O(2) quantum rotors on the triangular lattice

Each site of the infinite triangular lattice has a unit vector n with 2 components, whose squared angular momentum L² has levels l². A site has 6 neighbours.
H = ½ Σ L_i² − ½ Σ_⟨ij⟩ n_i·n_j.
Bound the ground-state energy per site, e.

Bounds are rounded outwards (lower ones down, upper ones up). Gaps come from the printed bounds.

Write the coupling as −(3/2)n·γn, where the matrix γ has 1/6 on bonds. Then −1 ≤ γ ≤ 1, and dropping L² gives e ≥ −3/2. Next give each bond the share |γ_ij| of its ends' kinetic energy. Its ground state is rotation invariant, and there it is |γ_ij| times the pendulum L² − 3 cos θ, with cos θ = n_i·n_j, which is tridiagonal on the zonal harmonics C_l, since cos θ C_l = ½(C_(l+1) + C_|l−1|). Its off-diagonal entries are negative, so putting any positive numbers in place of the C_l bounds it by the least ratio of a row's value to its C_l. Successive ratios C_l/C_(l−1) = 0.614, 0.267, 0.141, 0.0918, 1, 1, … give at least −1.844. The shares add up to ½ per site, so e ≥ −0.922.

Completing a square gives L_i² ≥ div F_i − F_i² for any tangent field F_i. For a matrix B = b(γ), let F_i be the part of (Bn)_i tangent to the sphere, and s = n_i·(Bn)_i. Then L_i² ≥ B_ii − s + s² − (Bn)_i², and s² − s ≥ −1/4. What is left of H is a quadratic form in unit vectors, which its extreme eigenvalue bounds, so
e ≥ ½ tr b − 1/8 − ½ max(b² + 3γ),
with the trace taken per site and the maximum over −1 ≤ γ ≤ 1. Closed walks give tr γ² = 6/6² = 1/6, tr γ³ = 12/6³ = 1/18, tr γ⁴ = 90/6⁴, tr γ⁵ = 360/6⁵ and tr γ⁶ = 2040/6⁶, while tr γ = 0.
b = 1.36 − 1.1γ has tr b = 1.36 and b² + 3γ = 1.8496 + 0.008γ + 1.21γ² ≤ 3.068, so e ≥ −0.979.
b = 1.72 − 1.02γ − 0.61γ² has tr b ≈ 1.61833 and b² + 3γ = 2.9584 − 0.5088γ − 1.058γ² + 1.2444γ³ + 0.3721γ⁴ ≤ 3.009, so e ≥ −0.821.
b = 1.732 − 0.898γ − 0.472γ² − 0.292γ³ has tr b ≈ 1.63711 and b² + 3γ = 2.999824 − 0.110672γ − 0.828604γ² − 0.163776γ³ + 0.747216γ⁴ + 0.275648γ⁵ + 0.085264γ⁶ ≤ 3.0049, so e ≥ −0.809.
The spherical model's b = √(3 − 3γ) has tr b ≥ 1.6761 by Gauss quadrature, so e ≥ −0.787, which is the spin-wave energy less 1/8.

From above, independent rotors with |ψ|² = exp(κ cos θ) have ⟨cos θ⟩ = m(κ) = I₁(κ)/I₀(κ) and energy (1/8)κm − (3/2)m². At κ = 3.6, m = 0.8462 and e ≤ −0.693. The bound from a Jastrow state, |ψ|² = exp(−0.94 × potential energy), is only −0.152.

The table collects the lower bounds, by the degree of b. Gaps to −0.693 are relative to the best trial state's |e|, 0.693.
method | e ≥ | gap | seconds
single bonds | −0.922 | 33% | –
degree 1 | −0.979 | 41% | 0.005
degree 2 | −0.821 | 18% | 0.007
degree 3 | −0.809 | 17% | 0.01
degree 5 | −0.794 | 15% | 0.02
degree 8 | −0.789 | 14% | 0.05
square root | −0.787 | 14% | 0.08
So −0.787 ≤ e ≤ −0.693. Second-order perturbation theory gives −(3 × 1/4)/2 ≈ −0.375, above a trial state. Spin waves give −3/2 + 1/2 × 1.676 ≈ −0.66, above a trial state.

With the coupling scaled, and the better lower bound's gap relative to the size of the upper bound:
factor | e ≥ (bonds) | e ≥ (square root) | e ≤ | state | gap
1/8 | −0.0334 | −0.0162 | −0.0055 | Jastrow | 195%
1/4 | −0.1175 | −0.0810 | −0.0222 | product | 265%
1/2 | −0.355 | −0.283 | −0.199 | product | 42%
2 | −2.168 | −1.940 | −1.835 | product | 5.7%
4 | −4.812 | −4.449 | −4.329 | product | 2.8%
16 | −21.588 | −20.773 | −20.598 | product | 0.85%